Anticommuting sets for the Majorana–Hubbard model on a sawtooth ring of three triangles

The γᵢ are Hermitian, with γᵢγⱼ + γⱼγᵢ = 2δᵢⱼ, and act on 8 states, of both fermion parities. A string is a Hermitian product such as iγ₁γ₂, and squares to 1. Enclose the lowest eigenvalue E₀ of
  (a) H = −iγ₁γ₂ + iγ₁γ₃ − iγ₁γ₅ + iγ₁γ₆ − iγ₂γ₃ + iγ₃γ₄ − iγ₃γ₅ − iγ₄γ₅ − iγ₅γ₆ − 2γ₁γ₂γ₅γ₆ − 2γ₂γ₃γ₄γ₅
  (b) H = 2iγ₁γ₂ + 3iγ₁γ₃ + 3iγ₁γ₅ + 2iγ₁γ₆ + 2iγ₂γ₃ + 2iγ₃γ₄ + 3iγ₃γ₅ + 2iγ₄γ₅ + 2iγ₅γ₆ + γ₁γ₃γ₄γ₆ + 2γ₁γ₄γ₅γ₆ + 2γ₂γ₃γ₄γ₅ + γ₂γ₃γ₅γ₆

Bounds are rounded outwards (lower ones down, upper ones up). Percentages come from the rounded numbers as printed.

(a) Giving each term its own lowest eigenvalue, E₀ ≥ −13. These terms anticommute:
  iγ₁γ₂ with iγ₁γ₃, iγ₁γ₅, iγ₁γ₆, iγ₂γ₃, γ₂γ₃γ₄γ₅
  iγ₁γ₃ with iγ₁γ₅, iγ₁γ₆, iγ₂γ₃, iγ₃γ₄, iγ₃γ₅, γ₁γ₂γ₅γ₆, γ₂γ₃γ₄γ₅
  iγ₁γ₅ with iγ₁γ₆, iγ₃γ₅, iγ₄γ₅, iγ₅γ₆, γ₂γ₃γ₄γ₅
  iγ₁γ₆ with iγ₅γ₆
  iγ₂γ₃ with iγ₃γ₄, iγ₃γ₅, γ₁γ₂γ₅γ₆
  iγ₃γ₄ with iγ₃γ₅, iγ₄γ₅
  iγ₃γ₅ with iγ₄γ₅, iγ₅γ₆, γ₁γ₂γ₅γ₆
  iγ₄γ₅ with iγ₅γ₆, γ₁γ₂γ₅γ₆
  iγ₅γ₆ with γ₂γ₃γ₄γ₅
A sum Σ aP of mutually anticommuting strings squares to Σ a², so it is at least −√(Σ a²). Splitting the terms into such groups,
  −iγ₁γ₂ + iγ₁γ₃ − iγ₁γ₅ − 2γ₂γ₃γ₄γ₅ ≥ −√(1 + 1 + 1 + 4) = −√7
  −iγ₂γ₃ + iγ₃γ₄ ≥ −√(1 + 1) = −√2
  −iγ₃γ₅ − iγ₄γ₅ − 2γ₁γ₂γ₅γ₆ ≥ −√(1 + 1 + 4) = −√6
  iγ₁γ₆ − iγ₅γ₆ ≥ −√(1 + 1) = −√2
and E₀ ≥ −2√2 − √6 − √7 ≥ −7.9237.

Putting a = ⟨P⟩ gives Σ⟨P⟩² ≤ 1 on any such set. These inequalities can be added with weights, even where the sets overlap. The weighted sets
  2 × {iγ₁γ₃, iγ₂γ₃, iγ₃γ₄, iγ₃γ₅}
  3 × {iγ₁γ₂, iγ₁γ₃, iγ₁γ₅, γ₂γ₃γ₄γ₅}
  2 × {iγ₁γ₅, iγ₁γ₆, iγ₅γ₆}
  1 × {iγ₁γ₅, iγ₅γ₆, γ₂γ₃γ₄γ₅}
  1 × {iγ₁γ₃, iγ₂γ₃, iγ₃γ₅, γ₁γ₂γ₅γ₆}
  3 × {iγ₃γ₅, iγ₄γ₅, γ₁γ₂γ₅γ₆}
add up to 3⟨iγ₁γ₂⟩² + 6⟨iγ₁γ₃⟩² + 6⟨iγ₁γ₅⟩² + 2⟨iγ₁γ₆⟩² + 3⟨iγ₂γ₃⟩² + 2⟨iγ₃γ₄⟩² + 6⟨iγ₃γ₅⟩² + 3⟨iγ₄γ₅⟩² + 3⟨iγ₅γ₆⟩² + 4⟨γ₁γ₂γ₅γ₆⟩² + 4⟨γ₂γ₃γ₄γ₅⟩² ≤ 12. By Cauchy–Schwarz, with each squared coupling divided by its coefficient in that sum,
  ⟨H⟩² ≤ 12·(1/3 + 1/6 + 1/6 + 1/2 + 1/3 + 1/2 + 1/6 + 1/3 + 1/3 + 4/4 + 4/4) = 58,
so E₀ ≥ −√58 ≥ −7.6158.

For an upper bound, start from the state with iγ₃γ₄ = iγ₁γ₆ = −1, iγ₂γ₅ = 1. With c = cos θ and s = sin θ, U = exp(iθG/2) has U†PU = cP + i·sPG if P anticommutes with G. Apply U in turn for
  G = iγ₄γ₅, c₁ = 24/25, s₁ = −7/25
  G = γ₁γ₂γ₃γ₄, c₂ = 24/25, s₂ = −7/25
  G = γ₂γ₃γ₅γ₆, c₃ = 24/25, s₃ = −7/25
Only products of the fixed strings have nonzero means in the starting state, so ⟨iγ₁γ₂⟩ = s₁s₃ = 49/625, ⟨iγ₁γ₃⟩ = c₁s₃ = −168/625, ⟨iγ₁γ₅⟩ = −s₂c₃ = 168/625, ⟨iγ₁γ₆⟩ = −c₂c₃ = −576/625, ⟨iγ₂γ₃⟩ = ⟨iγ₅γ₆⟩ = 0, ⟨iγ₃γ₄⟩ = −c₁c₃ = −576/625, ⟨iγ₃γ₅⟩ = −s₁c₂ = 168/625, ⟨iγ₄γ₅⟩ = s₂s₃ = 49/625, ⟨γ₁γ₂γ₅γ₆⟩ = c₁c₃ = 576/625, ⟨γ₂γ₃γ₄γ₅⟩ = c₂c₃ = 576/625. This gives ⟨H⟩ = −49/625 − 168/625 − 168/625 − 576/625 − 576/625 − 168/625 − 49/625 − 2·(576/625) − 2·(576/625) = −6.4928.

Hence −7.6158 ≤ E₀ ≤ −6.4928, a gap of 17% of the trial energy's depth below the spectrum's mean (at 0). Numerically (uncertified) E₀ ≈ −6.5366, so the lower bound has 96% of the slack. In the numerical ground state the sets have Σ⟨P⟩² ≈ 0.99, 0.99, 0.93, 0.93, 0.99, 0.93. Equality in the bound would need, among other things, ⟨iγ₁γ₂⟩ ≈ 0.53, ⟨iγ₂γ₃⟩ ≈ 0.53 and ⟨iγ₄γ₅⟩ ≈ 0.53, where that state has 0.04, 0.04 and 0.07.

(b) Term by term, E₀ ≥ −27. These terms anticommute:
  iγ₁γ₂ with iγ₁γ₃, iγ₁γ₅, iγ₁γ₆, iγ₂γ₃, γ₁γ₃γ₄γ₆, γ₁γ₄γ₅γ₆, γ₂γ₃γ₄γ₅, γ₂γ₃γ₅γ₆
  iγ₁γ₃ with iγ₁γ₅, iγ₁γ₆, iγ₂γ₃, iγ₃γ₄, iγ₃γ₅, γ₁γ₄γ₅γ₆, γ₂γ₃γ₄γ₅, γ₂γ₃γ₅γ₆
  iγ₁γ₅ with iγ₁γ₆, iγ₃γ₅, iγ₄γ₅, iγ₅γ₆, γ₁γ₃γ₄γ₆, γ₂γ₃γ₄γ₅, γ₂γ₃γ₅γ₆
  iγ₁γ₆ with iγ₅γ₆, γ₂γ₃γ₅γ₆
  iγ₂γ₃ with iγ₃γ₄, iγ₃γ₅, γ₁γ₃γ₄γ₆
  iγ₃γ₄ with iγ₃γ₅, iγ₄γ₅, γ₁γ₄γ₅γ₆, γ₂γ₃γ₅γ₆
  iγ₃γ₅ with iγ₄γ₅, iγ₅γ₆, γ₁γ₃γ₄γ₆, γ₁γ₄γ₅γ₆
  iγ₄γ₅ with iγ₅γ₆, γ₁γ₃γ₄γ₆, γ₂γ₃γ₅γ₆
  iγ₅γ₆ with γ₁γ₃γ₄γ₆, γ₂γ₃γ₄γ₅
  γ₁γ₃γ₄γ₆ with γ₁γ₄γ₅γ₆
  γ₂γ₃γ₄γ₅ with γ₂γ₃γ₅γ₆
Grouping the terms,
  2iγ₁γ₂ + 3iγ₁γ₃ + 3iγ₁γ₅ + 2γ₂γ₃γ₄γ₅ + γ₂γ₃γ₅γ₆ ≥ −√(4 + 9 + 9 + 4 + 1) = −3√3
  2iγ₃γ₄ + 2γ₁γ₄γ₅γ₆ ≥ −√(4 + 4) = −2√2
  3iγ₃γ₅ + 2iγ₄γ₅ + γ₁γ₃γ₄γ₆ + 2iγ₅γ₆ ≥ −√(9 + 4 + 1 + 4) = −3√2
  2iγ₂γ₃ + 2iγ₁γ₆ ≥ −4 (term by term)
and E₀ ≥ −4 − 5√2 − 3√3 ≥ −16.2673.

The weighted sets
  3 × {iγ₁γ₃, iγ₂γ₃, iγ₃γ₄, iγ₃γ₅}
  4 × {iγ₁γ₅, iγ₃γ₅, iγ₄γ₅, iγ₅γ₆, γ₁γ₃γ₄γ₆}
  3 × {iγ₁γ₂, iγ₁γ₃, iγ₁γ₅, γ₂γ₃γ₄γ₅, γ₂γ₃γ₅γ₆}
  3 × {iγ₁γ₂, iγ₁γ₃, iγ₁γ₅, iγ₁γ₆, γ₂γ₃γ₅γ₆}
  3 × {iγ₁γ₃, iγ₃γ₄, iγ₃γ₅, γ₁γ₄γ₅γ₆}
add up to 6⟨iγ₁γ₂⟩² + 12⟨iγ₁γ₃⟩² + 10⟨iγ₁γ₅⟩² + 3⟨iγ₁γ₆⟩² + 3⟨iγ₂γ₃⟩² + 6⟨iγ₃γ₄⟩² + 10⟨iγ₃γ₅⟩² + 4⟨iγ₄γ₅⟩² + 4⟨iγ₅γ₆⟩² + 4⟨γ₁γ₃γ₄γ₆⟩² + 3⟨γ₁γ₄γ₅γ₆⟩² + 3⟨γ₂γ₃γ₄γ₅⟩² + 6⟨γ₂γ₃γ₅γ₆⟩² ≤ 16. By Cauchy–Schwarz,
  ⟨H⟩² ≤ 16·(4/6 + 9/12 + 9/10 + 4/3 + 4/3 + 4/6 + 9/10 + 4/4 + 4/4 + 1/4 + 4/3 + 4/3 + 1/6) = 2792/15,
so E₀ ≥ −13.6431.

For an upper bound, start from the state with iγ₂γ₃ = iγ₄γ₅ = iγ₁γ₆ = −1. Apply U in turn for
  G = iγ₃γ₄, c₁ = 15/17, s₁ = −8/17
  G = γ₂γ₃γ₄γ₆, c₂ = 15/17, s₂ = −8/17
  G = iγ₁γ₄, c₃ = 4/5, s₃ = −3/5
  G = γ₁γ₃γ₅γ₆, c₄ = 12/13, s₄ = 5/13
Then ⟨iγ₁γ₂⟩ = −s₁s₃c₄ + c₁s₂s₄ = −7896/18785, ⟨iγ₁γ₃⟩ = −s₁s₂c₃ = −256/1445, ⟨iγ₁γ₅⟩ = c₁c₂s₃ = −135/289, ⟨iγ₁γ₆⟩ = ⟨γ₂γ₃γ₄γ₅⟩ = −c₂c₃ = −12/17, ⟨iγ₂γ₃⟩ = ⟨γ₁γ₄γ₅γ₆⟩ = −c₁c₄ − s₁s₂s₃s₄ = −2868/3757, ⟨iγ₃γ₄⟩ = s₁s₂s₃c₄ − c₁s₄ = −8679/18785, ⟨iγ₃γ₅⟩ = s₁c₂ = −120/289, ⟨iγ₄γ₅⟩ = −c₁c₂c₃c₄ = −2160/3757, ⟨iγ₅γ₆⟩ = s₂ = −8/17, ⟨γ₁γ₃γ₄γ₆⟩ = −c₁c₂c₃s₄ = −900/3757, ⟨γ₂γ₃γ₅γ₆⟩ = c₁s₂c₄ + s₁s₃s₄ = −1032/3757. This gives ⟨H⟩ = 2·(−7896/18785) + 3·(−256/1445) + 3·(−135/289) + 2·(−12/17) + 2·(−2868/3757) + 2·(−8679/18785) + 3·(−120/289) + 2·(−2160/3757) + 2·(−8/17) − 900/3757 + 2·(−2868/3757) + 2·(−12/17) − 1032/3757 ≤ −13.4255.

Hence −13.6431 ≤ E₀ ≤ −13.4255, a gap of 1.6% of the trial energy's depth below the spectrum's mean (at 0). Numerically E₀ ≈ −13.5825, so the upper bound has 72% of the slack. In the ground state the sets have Σ⟨P⟩² ≈ 1.00, 1.00, 1.00, 1.00, 1.00. Equality in the bound would need, among other things, ⟨iγ₅γ₆⟩ ≈ −0.59, ⟨iγ₂γ₃⟩ ≈ −0.78 and ⟨γ₁γ₄γ₅γ₆⟩ ≈ −0.78, where that state has −0.50, −0.75 and −0.75.